A moment hierarchy for spins 2 on a truncated tetrahedron with capped hexagons

All 16 sites have spin s = 2. H = Σ J Sᵢ·Sⱼ over 42 bonds:
J = 1 on the path 1–2–…–16, 1–3, 1–5, 1–6, 1–13, 2–10, 2–12, 2–13, 3–5, 3–10, 4–8, 4–9, 4–10, 5–7, 5–8, 6–13, 6–14, 7–14, 7–15, 8–15, 9–11, 9–15, 10–12, 11–15, 11–16, 12–16, 13–16, 14–16
It has 1.5×10¹¹ states and 24 site symmetries. Enclose its ground-state energy E₀.

Bounds are rounded outwards (lower ones down, upper ones up). Gaps and percentages come from the printed bounds.

Luttinger–Tisza. As a matrix, J + diag(μ) ⪰ 0 for μ = 2 on {1,2,3,4,6,7,8,9,11,12,14,16} and 2.4 on {5,10,13,15}. Then H + ½Σ μSᵢ² is a sum of squares, and E₀ ≥ −½Σ μ s(s+1) = −½(12×2×6 + 4×2.4×6) ≥ −100.800. With s² instead, unentangled states have ⟨H⟩ ≥ −67.200.

Or split H into solvable pieces and their symmetry images, and add up the minima. S(A) sums the spins on the sites A:
  0.25 S(1,2,3)² ≥ 0; likewise S(4,8,9)², S(6,7,14)² and S(11,12,16)²
  0.25 S(1,2,13)² ≥ 0 [12 images]
  0.25 S(1,5,6)² ≥ 0 [12 images]
Pairs in several pieces get their full J: 2×0.5 = 1 on 1–2, 1–5, 1–6 (and pairs equivalent by symmetry). Subtract the squares' s(s+1) terms, 21×6 = 126. So E₀ ≥ −126.

Matrix-product states of spin 0 keeping 10, 30, 100 and 300 multiplets (65 s) certify E₀ ≤ −76.209, −78.945, −80.341 and −80.839. From below, minimize ⟨H⟩ over moments that obey ⟨O†O⟩ ≥ 0 for O in a growing span of operators, and two commutator conditions that any ground state meets. Quadratics are Sᵢ·Sⱼ, Sᵢ×Sⱼ and the symmetric traceless tensors SᵢᵃSⱼᵇ (also with i = j). Gaps are relative to the best trial energy, −80.839:
  the identity and the 16 spins, which is Luttinger–Tisza with the best μ (9 moments, <0.1 s): E₀ ≥ −100.800, gap 25%
  + quadratics on the 42 bonds (149 moments, 0.2 s): E₀ ≥ −86.270, gap 6.7%
  + quadratics on 96 pairs within distance 2 (350 moments, 0.4 s): E₀ ≥ −85.347, gap 5.6%
  + quadratics on all 120 pairs (357 moments, 0.6 s): E₀ ≥ −85.261, gap 5.5%
  + ⟨[H, Sᵢ·Sⱼ×Sₖ]⟩ = 0 (357 moments, 0.4 s): E₀ ≥ −85.196, gap 5.4%
  + ⟨[O†, [H, O]]⟩ ≥ 0 (357 moments, 2 s): E₀ ≥ −84.952, gap 5.1%
  + Sᵢ(Sⱼ·Sₖ) and Sᵢ·Sⱼ×Sₖ on connected sites (4109 moments, 50 s): E₀ ≥ −83.369, gap 3.1%
So −5.2106 ≤ E₀/16 ≤ −5.0524. Entanglement gains at least −67.2 + 80.839 = 13.639, and the enclosure's width, 2.53, is 19% of that.

The quadratics gain 15.539 in reaching −85.261. That bound falls to −88.695 (22% of the gain lost) without Sᵢ·Sⱼ, falls to −99.164 (89% of the gain lost) without Sᵢ×Sⱼ and barely changes without the tensors.

Uncertified mean ⟨Sᵢ·Sⱼ⟩ in the last relaxation (trial state in brackets), for 108 of the 120 pairs:
  distance 1: −1.90 (−1.87) on 12 pairs like 1–2, −1.80 (−1.67) on 24 pairs like 1–5, −2.89 (−3.03) on 6 pairs like 1–6
  distance 2: 1.64 (1.62) on 24 pairs like 1–4, −0.31 (−0.50) on 12 pairs like 1–8, 0.16 (−0.15) on 12 pairs like 1–10, 2.16 (2.52) on 6 pairs like 5–10
  distance 3: −0.22 (−0.09) on 12 pairs like 1–9
The pieces' gap of 56% arises as the trial state's unrounded correlations give 0.25 S(1,2,3)² ≈ 1.7 against 0, 0.25 S(1,2,13)² ≈ 1.9 against 0 and 0.25 S(1,5,6)² ≈ 1.3 against 0.

With ⟨H⟩ at most the trial energy, quadratics and commutators certify that in any ground state ⟨Sᵢ·Sⱼ⟩, averaged over the 24 pairs like 1–5, is in [−2.48, −1.21], out of [−6, 4]. Likewise S(S+1) ≤ 29, so the total spin is at most 4.